OHe⁹⁺ at a bond length of 0.6: bounding the electron's mean position along the axis from both sides by a moment bootstrap

An electron moves around two fixed nuclei on the z axis: A, of charge 8, at z = −0.3, and B, of charge 2, at z = 0.3. Its distances are a from A and b from B. E is the ground-state energy. In atomic units, without the constant Coulomb energy between A and B,
  H = −∇²/2 + V, with V = −8/a − 2/b.
Take it as known from a trial state that E ≤ −35.353. The trial state's other means are not bounds, however. The task is to bound the electron's mean position along the axis in the exact state, without a basis set.

The configurations are |a − b| ≤ 0.6 ≤ a + b. Let c = (a² + b² − 0.36)/(2ab), the cosine of the angle between the directions to A and B. The lowest state is unique and has no nodes, so it is a function of a and b. With Δ = ∇²,
  |∇a|² = 1, |∇b|² = 1, ∇a·∇b = c, Δa = 2/a, Δb = 2/b.
The quantity to bound is the mean of O = 5a²/6 − 5b²/6. In the trial state, which comes from a large variational calculation, this mean is about −0.294 (computed).

Let ψ be the lowest state, ⟨X⟩ the mean of X with weight |ψ|², and g = ∇ ln ψ. For any function f, ⟨f(H − E)⟩ = 0, which after integrating by parts reads
  ⟨f|g|²/2 + f(V − E) − Δf/4⟩ = 0.
For any vector field Y, integrating by parts gives
  ⟨Y·g + div Y/2⟩ = 0,
where div(h∇v) = ∇h·∇v + hΔv. Here Y and ∇f must stay bounded near the charges, have no jumps, and grow at most like a power, so that no boundary term is left. The bootstrap keeps a few of these identities, forgets that they come from a wave function, and allows any probability distribution of the configuration and of g that satisfies them. The bound is the most extreme mean of any allowed distribution. An identity that this distribution already satisfies can't improve it alone. One that it violates may not either, if other distributions tie with it. To prove a bound, add the identities with multipliers, so that f and Y become sums. Completing the square in g gives
  ⟨f(V − E) − Δf/4 + div Y/2 − |Y|²/(2f)⟩ ≤ 0, provided that f ≥ 0.
As f ≥ 0, this stays true with E raised to −35.353. Call the function in these brackets U. Then if O + U ≥ C everywhere, ⟨O⟩ ≥ C, and if O − U ≤ C everywhere, ⟨O⟩ ≤ C. “Proved” means that this was verified rigorously for all configurations by Bernstein subdivision. Proved bounds are rounded outwards. Limits are for ε → 0⁺, and a vanishing probability can still add to a mean that is large there. The distributions are rounded, so they meet even the kept identities only to within about 3% of their terms.

Each round scans a list of 26 simple identities (27 for the upper bound) for single additions, taking each f with its matching Y. It also looks for groups, by adding all the identities up to some degree and, if they gain, dropping the least useful in turn. It sets aside additions that gain too little, are numerically doubtful, or would bring more than 6 new identities or 14 in all. Of the rest it keeps the one with the largest estimate of ln(old gap/new gap)/(n + 1), even if another has a better bound. Here n is the number of identities added, and the gap is to the trial state's mean of O. Any other additions shown are picked afterwards, and only if their bounds are worse and don't nearly tie. The tests on the distributions also come afterwards, and play no part in the choice.

First the lower bound. Start with (1), (2) and (3):
  (1) f = 1: ⟨|g|²⟩/2 − 8⟨1/a⟩ − 2⟨1/b⟩ − E = 0.
  (2) Y = ∇a: ⟨∇a·g⟩ + ⟨1/a⟩ = 0.
  (3) Y = ∇b: ⟨∇b·g⟩ + ⟨1/b⟩ = 0.
No bound is found with these alone, so the search first adds (4), (5) and (6):
  (4) f = b²: ⟨b²|g|²⟩/2 − 3/2 − 8⟨b²/a⟩ − 2⟨b⟩ − E⟨b²⟩ = 0.
  (5) Y = b²∇a: ⟨b²∇a·g⟩ + ⟨b²/a⟩ + ⟨bc⟩ = 0.
  (6) Y = b²∇b: ⟨b²∇b·g⟩ + 2⟨b⟩ = 0.
With f = 0.0014 + 0.046b² and Y = (0.04 + 0.3b²)∇a + (0.005 + 0.01b²)∇b, ⟨O⟩ ≥ −0.328 is proved.
The allowed distribution with the smallest ⟨O⟩ is about this one (computed), which no wave function has:
  probability 0.66 at a = 0.108, b = 0.565 (on the side of A), with g = −8.44∇a − 0.51∇b
  probability 0.34 at a = 0.165, b = 0.765 (on the axis, on the side of A), with g = −7.61∇a − 0.38∇b
  probability 0.11ε at a = 0.6 + ε, b = ε (at B), with g = −28.6∇a − 3.6∇b

Round 1. Some of the candidate identities, tested on this distribution with E = −35.353:
  (7) Y = b∇a: ⟨b∇a·g⟩ + ⟨b/a⟩ + ⟨c⟩/2 = 0.
    Here the left side is −5.18 + 5.03 + 0.09 ≈ −0.06.
  (8) Y = ab∇a: ⟨ab∇a·g⟩ + 3⟨b⟩/2 + ⟨ac⟩/2 = 0.
    Here the left side is −0.678 + 0.950 + 0.020 ≈ 0.292.
  (9) Y = a∇a: ⟨a∇a·g⟩ + 3/2 = 0.
    Here the left side is −1.04 + 1.50 ≈ 0.46.
Adding identities to those kept so far would give (computed):
  (7): ⟨O⟩ ≥ −0.326
  (8): ⟨O⟩ ≥ −0.308
  (9): ⟨O⟩ ≥ −0.316
Keep (8). With f = 0.00219 + 0.0466b² and Y = (0.051 + 0.07ab + 0.28b²)∇a + (0.005 + 0.01b²)∇b, ⟨O⟩ ≥ −0.3087 is proved.
The allowed distribution with the smallest ⟨O⟩ is about this one (computed), which no wave function has:
  probability 0.76 at a = 0.168, b = 0.562 (on the side of A), with g = −8.64∇a − 0.48∇b
  probability 0.24 at a = 0.22, b = 0.82 (on the axis, on the side of A), with g = −7.51∇a − 0.35∇b
  probability 2.8ε at a = ε, b = 0.6 + ε (at A), with g = −8∇a − 0.45∇b
  probability 0.14ε at a = 0.6 + ε, b = ε (at B), with g = −23.3∇a − 2.3∇b

Round 2. Some of the candidate identities, tested on this distribution with E = −35.353:
  (10) f = a: ⟨a|g|²⟩/2 − ⟨1/a⟩/2 − 8 − 2⟨a/b⟩ − E⟨a⟩ = 0.
    Here the left side is 6.37 − 4.21 − 8.00 − 0.75 + 6.38 ≈ −0.21.
  (9) as above.
    Here the left side is −1.51 + 1.50 ≈ −0.01.
  (11) Y = a∇b: ⟨a∇b·g⟩ + ⟨a/b⟩ + ⟨c⟩/2 = 0.
    Here the left side is −0.383 + 0.376 + 0.088 ≈ 0.081.
  (12) f = b: ⟨b|g|²⟩/2 − ⟨1/b⟩/2 − 2 − 8⟨b/a⟩ − E⟨b⟩ = 0.
    Here the left side is 21.9 − 0.9 − 2.0 − 40.9 + 22.1 ≈ 0.2.
  (7) as above.
    Here the left side is −5.22 + 5.12 + 0.09 ≈ −0.01.
  (13) Y = b∇b: ⟨b∇b·g⟩ + 3/2 = 0.
    Here the left side is −1.44 + 1.50 ≈ 0.06.
Adding identities to those kept so far would give (computed):
  (9), (10) and (11): ⟨O⟩ ≥ −0.3024
  (7), (12) and (13): ⟨O⟩ ≥ −0.3067
  (11): ⟨O⟩ ≥ −0.3055
  (13): no gain (meaning under about 1% of what is left to gain)
Keep (9), (10) and (11). Leaving one of them out would give, for example (computed):
  (9) and (10) alone: ⟨O⟩ ≥ −0.3053
  (10) and (11) alone: ⟨O⟩ ≥ −0.3051
With f = 0.03303 − 0.023a + 0.0514b² and Y = (0.3 − 0.2a + 0.105ab + 0.28b²)∇a + (0.0026 + 0.06a + 0.013b²)∇b, ⟨O⟩ ≥ −0.3028 is proved.
The allowed distribution with the smallest ⟨O⟩ is about this one (computed), which no wave function has:
  probability 0.611 at a = 0.216, b = 0.626 (on the side of A), with g = −7.9∇a − 0.43∇b
  probability 0.19 at a = 0.125, b = 0.475 (between A and B, on the side of A), with g = −8.25∇a − 0.31∇b
  probability 0.14 at a = 0.23, b = 0.83 (on the axis, on the side of A), with g = −7.39∇a − 0.4∇b
  probability 0.059 at a = 0.02, b = 0.62 (on the axis, on the side of A), with g = −7.74∇a − 0.17∇b
  probability 0.066ε at a = 0.6 + ε, b = ε (at B), with g = −9.36∇a − 2∇b

Round 3. Some of the candidate identities, tested on this distribution with E = −35.353:
  (14) f = a²: ⟨a²|g|²⟩/2 − 3/2 − 2⟨a²/b⟩ − 8⟨a⟩ − E⟨a²⟩ = 0.
    Here the left side is 1.24 − 1.50 − 0.17 − 1.51 + 1.38 ≈ −0.56.
  (15) Y = a²∇a: ⟨a²∇a·g⟩ + 2⟨a⟩ = 0.
    Here the left side is −0.310 + 0.378 ≈ 0.068.
  (16) Y = a²∇b: ⟨a²∇b·g⟩ + ⟨a²/b⟩ + ⟨ac⟩ = 0.
    Here the left side is −0.112 + 0.085 + 0.048 ≈ 0.021.
  (12) as above.
    Here the left side is 19.9 − 0.9 − 2.0 − 38.6 + 22.1 ≈ 0.5.
  (7) as above.
    Here the left side is −4.98 + 4.83 + 0.09 ≈ −0.06.
  (13) as above.
    Here the left side is −1.52 + 1.50 ≈ −0.02.
  (17) f = a²b: ⟨a²b|g|²⟩/2 − ⟨a²/b⟩/2 − 3⟨b⟩/2 − 2⟨a²⟩ − 8⟨ab⟩ − ⟨ac⟩ − E⟨a²b⟩ = 0.
    Here the left side is 0.808 − 0.042 − 0.938 − 0.078 − 0.971 − 0.048 + 0.899 ≈ −0.370.
  (18) Y = a²b∇a: ⟨a²b∇a·g⟩ + 2⟨ab⟩ + ⟨a²c⟩/2 = 0.
    Here the left side is −0.202 + 0.243 + 0.006 ≈ 0.047.
  (19) Y = a²b∇b: ⟨a²b∇b·g⟩ + 3⟨a²⟩/2 + ⟨abc⟩ = 0.
    Here the left side is −0.0854 + 0.0584 + 0.0402 ≈ 0.0132.
Adding identities to those kept so far would give (computed):
  (14), (15) and (16): ⟨O⟩ ≥ −0.3009
  (7), (12) and (13): ⟨O⟩ ≥ −0.3017
  (17), (18) and (19): ⟨O⟩ ≥ −0.2977
  (7): ⟨O⟩ ≥ −0.3022
Keep (17), (18) and (19). Leaving one of them out would give, for example (computed):
  (17) and (18) alone: ⟨O⟩ ≥ −0.2998
  (17) and (19) alone: no gain
With f = 0.03006 − 0.0347a + 0.04955b² + 0.03a²b and Y = (0.257 − 0.3a + 0.12ab + 0.303b² + 0.4a²b)∇a + (0.0059 + 0.03a + 0.014b² − 0.15a²b)∇b, ⟨O⟩ ≥ −0.2979 is proved.
One more round was tried, but did not end in a better proved bound.

Now the upper bound. Start with (1), (2) and (3).
No bound is found with these alone, so the search first adds (10) and (11).
With f = 0.008 + 0.035a and Y = 0.1∇a + (0.007 + 0.1a)∇b, ⟨O⟩ ≤ −0.135 is proved.

Round 1. Some of the candidate identities:
  (20) f = a³: ⟨a³|g|²⟩/2 − 3⟨a⟩ − 2⟨a³/b⟩ − 8⟨a²⟩ − E⟨a³⟩ = 0.
  (21) Y = a³∇b: ⟨a³∇b·g⟩ + ⟨a³/b⟩ + 3⟨a²c⟩/2 = 0.
  (22) Y = a³∇a: ⟨a³∇a·g⟩ + 5⟨a²⟩/2 = 0.
Adding identities to those kept so far would give (computed):
  (4), (5) and (6): ⟨O⟩ ≤ −0.146
  (14), (15) and (16): ⟨O⟩ ≤ −0.246
  (20), (21) and (22): ⟨O⟩ ≤ −0.268
  (7): ⟨O⟩ ≤ −0.153
Keep (20), (21) and (22). Leaving one of them out would give, for example (computed):
  (20) and (21) alone: ⟨O⟩ ≤ −0.262
  (20) and (22) alone: ⟨O⟩ ≤ −0.245
With f = 0.1442 + 0.009a + 0.028a³ and Y = (1.16 − 0.7a³)∇a + (0.014 + 0.21a + 0.8a³)∇b, ⟨O⟩ ≤ −0.267 is proved.
The allowed distribution with the largest ⟨O⟩ is about this one (computed), which no wave function has:
  probability 0.626 at a = 0.257, b = 0.612 (on the side of A), with g = −7.81∇a − 0.55∇b
  probability 0.37 at a = 0.067, b = 0.597 (on the side of A), with g = −8.01∇a − 0.2∇b
  probability 0.004 at a = 1.09, b = 0.82 (on the side of B), with g = −1.3∇a − 6.72∇b
  probability 0.088ε at a = 0.6 + ε, b = ε (at B), with g = −6.48∇a − 2.01∇b

Round 2. Some of the candidate identities, tested on this distribution with E = −35.353:
  (4) as above.
    Here the left side is 11.8 − 1.5 − 23.1 − 1.2 + 13.0 ≈ −1.0.
  (5) as above.
    Here the left side is −2.94 + 2.88 + 0.10 ≈ 0.04.
  (6) as above.
    Here the left side is −0.66 + 1.21 ≈ 0.55.
  (8) as above.
    Here the left side is −0.926 + 0.911 + 0.023 ≈ 0.008.
  (9) as above.
    Here the left side is −1.51 + 1.50 ≈ −0.01.
  (13) as above.
    Here the left side is −1.07 + 1.50 ≈ 0.43.
  (23) Y = ab∇b: ⟨ab∇b·g⟩ + 3⟨a⟩/2 + ⟨bc⟩/2 = 0.
    Here the left side is −0.283 + 0.285 + 0.052 ≈ 0.054.
Adding identities to those kept so far would give (computed):
  (4), (5) and (6): ⟨O⟩ ≤ −0.2849
  (8): ⟨O⟩ ≤ −0.2686
  (9): no gain
  (13): ⟨O⟩ ≤ −0.2723
  (23): ⟨O⟩ ≤ −0.2739
Keep (4), (5) and (6). Leaving one of them out would give, for example (computed):
  (4) and (5) alone: ⟨O⟩ ≤ −0.2835
  (4) and (6) alone: ⟨O⟩ ≤ −0.2805
With f = 0.05226 + 0.0071a − 0.035b² + 0.034a³ and Y = (0.401 − 0.22b² − 0.2a³)∇a + (0.00116 + 0.078a − 0.01b² + 0.37a³)∇b, ⟨O⟩ ≤ −0.2844 is proved.
The allowed distribution with the largest ⟨O⟩ is about this one (computed), which no wave function has:
  probability 0.442 at a = 0.29, b = 0.655 (on the side of A), with g = −7.52∇a − 0.71∇b
  probability 0.33 at a = 0.069, b = 0.636 (on the side of A), with g = −8.08∇a − 0.068∇b
  probability 0.21 at a = 0.142, b = 0.458 (between A and B, on the side of A), with g = −7.7∇a − 0.24∇b
  probability 0.017 at a = 0.51, b = 1.11 (on the axis, on the side of A), with g = −5.99∇a − 4.5∇b
  probability 0.001 at a = 1, b = 1.2 (on the side of A), with g = 2.7∇a − 10.1∇b
  probability 0.11ε at a = 0.6 + ε, b = ε (at B), with g = −5.6∇a − 2∇b

Round 3. Some of the candidate identities, tested on this distribution with E = −35.353:
  (15) as above.
    Here the left side is −0.387 + 0.381 ≈ −0.006.
  (7) as above.
    Here the left side is −4.89 + 4.76 + 0.09 ≈ −0.04.
  (13) as above.
    Here the left side is −1.54 + 1.50 ≈ −0.04.
  (19) as above.
    Here the left side is −0.142 + 0.073 + 0.039 ≈ −0.030.
Adding identities to those kept so far would give (computed):
  (15): ⟨O⟩ ≤ −0.2850
  (7): ⟨O⟩ ≤ −0.2850
  (13): ⟨O⟩ ≤ −0.2852
  (19): ⟨O⟩ ≤ −0.2867
Keep (19). With f = 0.05352 + 0.007a − 0.0368b² + 0.034a³ and Y = (0.4056 − 0.22b² − 0.15a³)∇a + (0.002 + 0.07a − 0.01b² + 0.4a³ − 0.08a²b)∇b, ⟨O⟩ ≤ −0.2864 is proved.
One more round was tried, but did not end in a better proved bound.

Together, −0.2979 ≤ ⟨O⟩ ≤ −0.2864.